Lowest energy at 5 flux quanta per cell in a square lattice with plane group p4mm

A spinless charge in the infinite plane has H = (−i∇ − A)² + V, with

V = 0.05 C₁ − 0.1 C₂ + 0.05 C₃ + 0.05 C₄
C₁ = cos x + cos y
C₂ = cos x cos y
C₃ = cos 2x + cos 2y
C₄ = cos 2x cos y + cos x cos 2y

Lengths are in units of a/2π and energies of (2πħ/a)²/2m, for a square of side a. Reciprocal vectors G = (h, j) have integer entries, and |G|² = h² + j². The field B = curl A is uniform, and B times the cell's area is 2π × 5. Bound the bottom E₀ of the spectrum.

Bounds are rounded outwards (lower ones down, upper ones up) unless marked ≈, and the factors exp(−X/2) and √(1 − exp(−X)) below are rounded up. Percentages come from the printed numbers.

The cell's area is 4π², so B ≈ 0.795775, and without V the Landau levels are (2n + 1)B. Term by term V ≥ −(0.05×2 + 0.1×1 + 0.05×2 + 0.05×2) = −0.4, and subdividing the cell proves V ≥ v = −0.201. Hence E₀ ≥ B + v ≥ 0.5947. By the diamagnetic inequality, E₀ is also at least its value with no field, which plane waves put above −0.0048. To mix the two, let K = (−i∇ − A)² ≥ B and write H = 0.9K + (0.1K + V). The bracket is at least the bottom of −0.1∇² + V, which plane waves put above −0.0508. So E₀ ≥ 0.9B − 0.0508 ≥ 0.6653, better than either.

Let P project on the lowest Landau level. It turns a wave exp(iG·r) into exp(−X/2) times a unitary, with X = |G|²/2B. These are the waves of V and V²:

wave | G² | sum of coefficients' sizes ≤ | X | exp(−X/2) ≤
C₁ | 1 | 2 | 0.6283 | 0.731
C₂ | 2 | 1 | 1.257 | 0.534
C₃ | 4 | 2 | 2.513 | 0.285
C₄ | 5 | 2 | 3.142 | 0.208
C₅ = cos 2x cos 2y | 8 | 1 | 5.0265 | 0.082
C₇ = cos 3x cos y + cos x cos 3y | 10 | 2 | 6.28 | 0.044
C₉ = cos 4x + cos 4y | 16 | 2 | 10.1 | 0.007
C₁₀ = cos 4x cos y + cos x cos 4y | 17 | 2 | 10.7 | 0.005
C₁₁ = cos 3x cos 3y | 18 | 1 | 11.3 | 0.004
C₁₂ = cos 4x cos 2y + cos 2x cos 4y | 20 | 2 | 12.6 | 0.002

So ‖PVP‖ ≤ 0.1×0.731 + 0.1×0.534 + 0.1×0.285 + 0.1×0.208 = 0.1758. Each wave leaks out of the level with amplitude √(1 − exp(−X)), so the squared coupling to higher levels is at most (0.1×0.684 + 0.1×0.846 + 0.1×0.959 + 0.1×0.979)² ≤ 0.1203. It's also at most ‖PV²P‖, and
V² = 0.00875 − 0.0025 C₁ + 0.00125 C₂ + 0.006875 C₃ + 0.0125 C₅ − 0.00125 C₇ + 0.001875 C₉ + 0.0025 C₁₀ + 0.00125 C₁₁ + 0.000625 C₁₂
makes that at most 0.00875 + 0.005×0.731 + 0.00125×0.534 + 0.01375×0.285 + 0.0125×0.082 + 0.0025×0.044 + 0.00375×0.007 + 0.005×0.005 + 0.00125×0.004 + 0.00125×0.002 ≤ 0.0182. The two blocks of H are at least B − 0.1758 ≥ 0.61997 and 3B + v ≥ 2.18632. The 2×2 matrix with that diagonal and squared coupling 0.0182 gives E₀ ≥ 0.6084, which is no improvement. From above, the level's Gaussian state damps each wave by exp(−X). Centred at (1, 1)π, where C₁ ≈ −2.00, C₂ ≈ 1.00, C₃ ≈ 2.00 and C₄ ≈ −2.00, it gives E₀ ≤ 0.7178.

The unitaries for (1, 0) and (0, 1) commute up to exp(±2πi × 1/5), so they reduce to 5×5 clock and shift matrices, times phases exp(iθ₁) and exp(iθ₂). Now let P keep N levels. At each θ, Ritz's method gives an upper bound. Any E < (2N + 1)B + v is a lower one if no eigenvalue falls below it on subtracting [PV²P − (PVP)²]/[(2N + 1)B + v − E] (Schur). The best state's energy is stationary in θ, so a grid of half-spacing δ misses it by at most ½Σ|V(G)|(|h| + |j|)²δ² ≈ 0.900δ², an allowance that the lower bounds include.

N | (2N + 1)B + v | E₀ ≥ | E₀ ≤ | width/(B − E₀) | allowance for θ | time
1 | 2.19 | 0.7107 | 0.7149 | 5.0% | 0.00012 | 1.1 s
2 | 3.78 | 0.71177 | 0.71258 | 0.97% | 0.00012 | 1.0 s
4 | 6.96 | 0.71203 | 0.71232 | 0.35% | 0.00012 | 1.5 s
8 | 13.33 | 0.71207 | 0.71220 | 0.16% | 0.00012 | 3.2 s

So 0.71207 ≤ E₀ ≤ 0.71220, and the lattice lowers the energy by between 0.08357 and 0.08371. The lowest level's upper bound alone finds 97% of the proved 0.08357. At other fields:

flux quanta | B | E₀ | B − E₀
0 | 0 | [−0.0048, −0.0047] | [0.0047, 0.0048]
3 | 0.47746 | [0.4168, 0.4173] | [0.0601, 0.0607]
5 | 0.795775 | [0.71207, 0.71220] | [0.08357, 0.08371]
10 | 1.59155 | [1.4699, 1.4703] | [0.1212, 0.1217]